An interlayer exciton above a metal gate in a magnetic field

The carriers' planes are d = 2 apart, and the nearer is 2 from the gate, so v = 1/√(r² + 4) − 1/√(r² + 36). In excitonic units the relative motion in the continuum plane has H = −½∇² + V, with V = −v + 0.005r² for equal masses and zero pseudomomentum in a field B = 0.2. Enclose E, the lowest level with angular momentum m = 1.

Bounds are rounded outwards (lower ones down, upper ones up), and coefficients so as to raise the parabola. Gaps and percentages come from the printed numbers.

On radial functions, with measure r dr, H = −½(d²/dr² + (1/r)d/dr) + 0.5/r² + V. Near 0, v ≈ 1/3, and far out v ≈ 16/r³. Since V ≥ −1/r, the Coulomb level with no nodes, n = 3/2, gives E ≥ −1²/(2·1.5²) = −2/9. V is concave in r², so it lies below the parabola −0.1683 + 0.0103r² that touches at r = 3.7. Its frequency is ω = √0.0206, so E ≤ −0.1683 + 2ω ≤ 0.1188.

The positive function ψ = r (r + 7.7)^(11.55) exp(−1.548r) has
  Hψ/ψ = V − 1.198152 + 0.072/r + 20.1294/(r + 7.7) − 60.92625/(r + 7.7)².
Interval arithmetic shows that this exceeds 0.089 everywhere, so by Barta's theorem E does too.
Some values, each from the unrounded v:
r | r·v | V | parabola | Hψ/ψ
0.1 | 0.0333 | −0.333 | −0.168 | 0.768
0.4 | 0.130 | −0.323 | −0.167 | 0.215
0.9 | 0.262 | −0.287 | −0.160 | 0.112
2 | 0.391 | −0.175 | −0.127 | 0.0901
3 | 0.385 | −0.0833 | −0.0756 | 0.0917
4 | 0.340 | −0.00493 | −0.00350 | 0.0903
5 | 0.288 | 0.0673 | 0.0892 | 0.0908
9 | 0.144 | 0.389 | 0.666 | 0.186
20 | 0.0372 | 2.00 | 3.95 | 1.45

Temple's E ≥ ⟨H⟩ − variance/(ρ − ⟨H⟩) needs a floor ρ under all but one level of m = 1. Counting nodes in a staircase below V gives ρ = 0.318. The trial φ = r (1 + 0.73r)exp(−0.73r) has Hφ = r (1.0658 − 0.1945085r)exp(−0.73r) + Vφ, so ⟨H⟩ ≈ 0.1332 − 0.1175 + 0.0821 = 0.0978, the first term being kinetic, with variance 0.00253. Subtracting 0.00253/0.220 gives E ≥ 0.086.

Lehmann's and Ritz's bounds from r (1 + αr)exp(−αr), with a geometric sequence of α chosen afresh in each row. The moments (uncertified) are Ritz's, and the variance is that of the mixture with the highest Temple bound. Gaps are relative to the last ⟨v⟩.
functions | first α | ratio | ⟨r⟩ | ⟨v⟩ | variance | lower | upper | gap/⟨v⟩ | seconds, given the α
1 | 0.73 | – | 3.70 | 0.118 | 0.0025 | 0.086 | 0.098 | 0.10 | 0.006
2 | 0.88 | 1.2 | 3.59 | 0.119 | 4.2e-4 | 0.0919 | 0.0939 | 0.017 | 0.007
3 | 1 | 1.2 | 3.53 | 0.120 | 2.1e-4 | 0.09247 | 0.09315 | 0.0057 | 0.009
5 | 0.6 | 1.2 | 3.53 | 0.120 | 3.8e-5 | 0.09286 | 0.09298 | 0.0010 | 0.01
8 | 0.7 | 1.2 | 3.53 | 0.120 | 1.7e-6 | 0.0929479 | 0.0929517 | 3.2e-5 | 0.02
12 | 0.6 | 1.2 | 3.53 | 0.120 | 4.9e-8 | 0.09295108 | 0.09295128 | 1.7e-6 | 0.02

So 0.09295108 ≤ E ≤ 0.09295128. Half of the variance comes from r < 4.1 with one function, and from r < 6.7 with 12. Relative to ⟨v⟩, the earlier lower bounds fall short of the best upper one by 263% (Coulomb) and 3.3% (Barta).

Varying d:
d | parabola | lower | upper
0.7 | 0.1152 | 0.04832 | 0.04833
1.4 | 0.1146 | 0.07474 | 0.07476
2 | 0.1188 | 0.09295 | 0.09296
2.8 | 0.1269 | 0.11199 | 0.11200
5.6 | 0.1542 | 0.15131 | 0.15132